How much charge puts NLi⁹⁺'s 4fφ level at −2?

An electron in ℝ³ has H = −½Δ − λ(7/r_A + 3/r_B) in atomic units, with A and B fixed 1 apart. 4fφ is the lowest level with axial angular momentum 3. We enclose the coupling λ at which its energy is −2.

Bounds are rounded outwards (lower ones down, upper ones up), and the denominator ⟨P·WP⟩ is rounded down. Gaps come from the printed bounds.

Put ξ = r_A+r_B, η = r_B−r_A and ψ = (x+iy)³e^(−ξ)P(ξ,η), with AB along z. Times 2r_Ar_B, the equation becomes LP = λWP, with W = 10ξ + 4η ≥ 6 and
LP = −(ξ²−1)(P_ξξ − 2P_ξ) − 8ξ(P_ξ − P) − (1−η²)(P_ηη − P) + 8ηP_η.
L is symmetric for the weight [(ξ²−1)(1−η²)]³e^(−2ξ), under which ξ and η are independent, with ⟨ξ⟩ = 591/154, ⟨ξ²⟩ = 1259/77, ⟨ξ³⟩ = 11845/154, ⟨ξ⁴⟩ = 4368/11, ⟨η²⟩ = 1/9, ⟨η⁴⟩ = 1/33, ⟨η⁶⟩ = 5/429 and ⟨η⁸⟩ = 7/1287.

λ is the lowest eigenvalue of this problem, and Temple's bound needs a floor ρ under the second. The values of 1/λ are the eigenvalues of the attraction relative to −½Δ + 2. For one charge Z they are (1/2)Z times 1/4 (once), 1/5, 1/6, …, from hydrogen's levels at m = 3. By Weyl's inequality, the sum's second is at most A's second plus B's first. So 1/λ₂ ≤ (7/2)(1/5) + (3/2)(1/4), and ρ = 40/43 will do. Adding the two top ones already gives λ ≥ 4/5.

L acts as
L(1) = 1 + 8ξ − η²,
L(η) = 9η + 8ξη − η³,
L(η²) = −2 + 19η² + 8ξη² − η⁴,
L(ξ) = −2 − 7ξ + 10ξ² − ξη²,
so P = 40 + ξ + 17η + 5η² has LP = 28 + 313ξ + 153η + 10ξ² + 136ξη + 55η² + 39ξη² − 17η³ − 5η⁴ and WP = 400ξ + 160η + 10ξ² + 174ξη + 68η² + 50ξη² + 20η³.
Then ⟨P·LP⟩/⟨P·WP⟩ ≈ 64769.99/79084.00, the mean, is between 0.819 and 0.81901, so λ ≤ 0.81901. The residual f = LP − 0.82WP is
28 − 15ξ + 21.8η + 1.8ξ² − 6.68ξη − 0.76η² − 2ξη² − 33.4η³ − 5η⁴.
Averaged over η, f² is about 792.706 − 863.879ξ + 336.696ξ² − 54.8000ξ³ + 3.24000ξ⁴, and its exact coefficients give ⟨f²⟩ ≤ 54.3. The variance is at most ⟨f²/W⟩/⟨P·WP⟩, and W ≥ 6 puts that under 54.3/(6×79084.00) ≤ 0.000115. Temple's bound, mean − variance/(ρ − mean), is λ ≥ 0.819 − 0.000115/(40/43 − 0.81901) ≥ 0.8179.

Goerisch's device recovers what W ≥ 6 wastes: for any polynomial w, ⟨f²/W⟩ ≤ 2⟨fw⟩ − ⟨Ww²⟩ + ⟨(f−Ww)²⟩/6. From 9.05 at w = 0, the best w of degrees (0,1) in ξ and η gives 5.14 (λ ≥ 0.81841), (1,2) gives 3.41 (λ ≥ 0.81861), (1,4) gives 2.93 (λ ≥ 0.81866), (2,6) gives 1.54 (λ ≥ 0.81882) and (4,8) gives 1.18 (λ ≥ 0.81886).

At w = 0, dropping any term but the 40 from 40 + ξ + 17η + 5η² leaves [0.772, 0.823] without 17η, [0.8149, 0.8192] without 5η² and [0.8164, 0.8192] without ξ.

Lehmann's method maximizes Temple's bound over all P of given degrees in ξ and η, still with ρ = 40/43. The small w has the same degrees as P, and the large w, which the gap refers to, one more in ξ and two more in η. Each row raises whichever degree turns out to help more.
degrees | λ ≥ (small w) | λ ≥ (large w) | λ ≤ | gap/λ | time
(0,0) | 0.770 | 0.812 | 0.824 | 1.5% | 1 ms
(0,1) | 0.8140 | 0.8179 | 0.8193 | 0.17% | 2 ms
(0,2) | 0.81700 | 0.81846 | 0.81913 | 0.082% | 3 ms
(1,2) | 0.81864 | 0.81885 | 0.81897 | 0.015% | 8 ms
(2,2) | 0.818832 | 0.818921 | 0.818957 | 0.0044% | 20 ms
(3,2) | 0.818866 | 0.818934 | 0.818955 | 0.0026% | 20 ms
(3,3) | 0.8189410 | 0.8189479 | 0.8189528 | 0.00060% | 40 ms
(4,3) | 0.8189486 | 0.8189510 | 0.8189527 | 0.00021% | 70 ms
(5,3) | 0.81895052 | 0.81895194 | 0.81895257 | 7.7×10⁻⁵% | 0.1 s

By scaling, charges 7 and 3 at the distance λ have the energy (−2)/λ². By the virial theorem, distance times energy falls as they part, so NLi⁹⁺ at 1 has 4fφ below (−2)/0.818953 ≤ −2.442.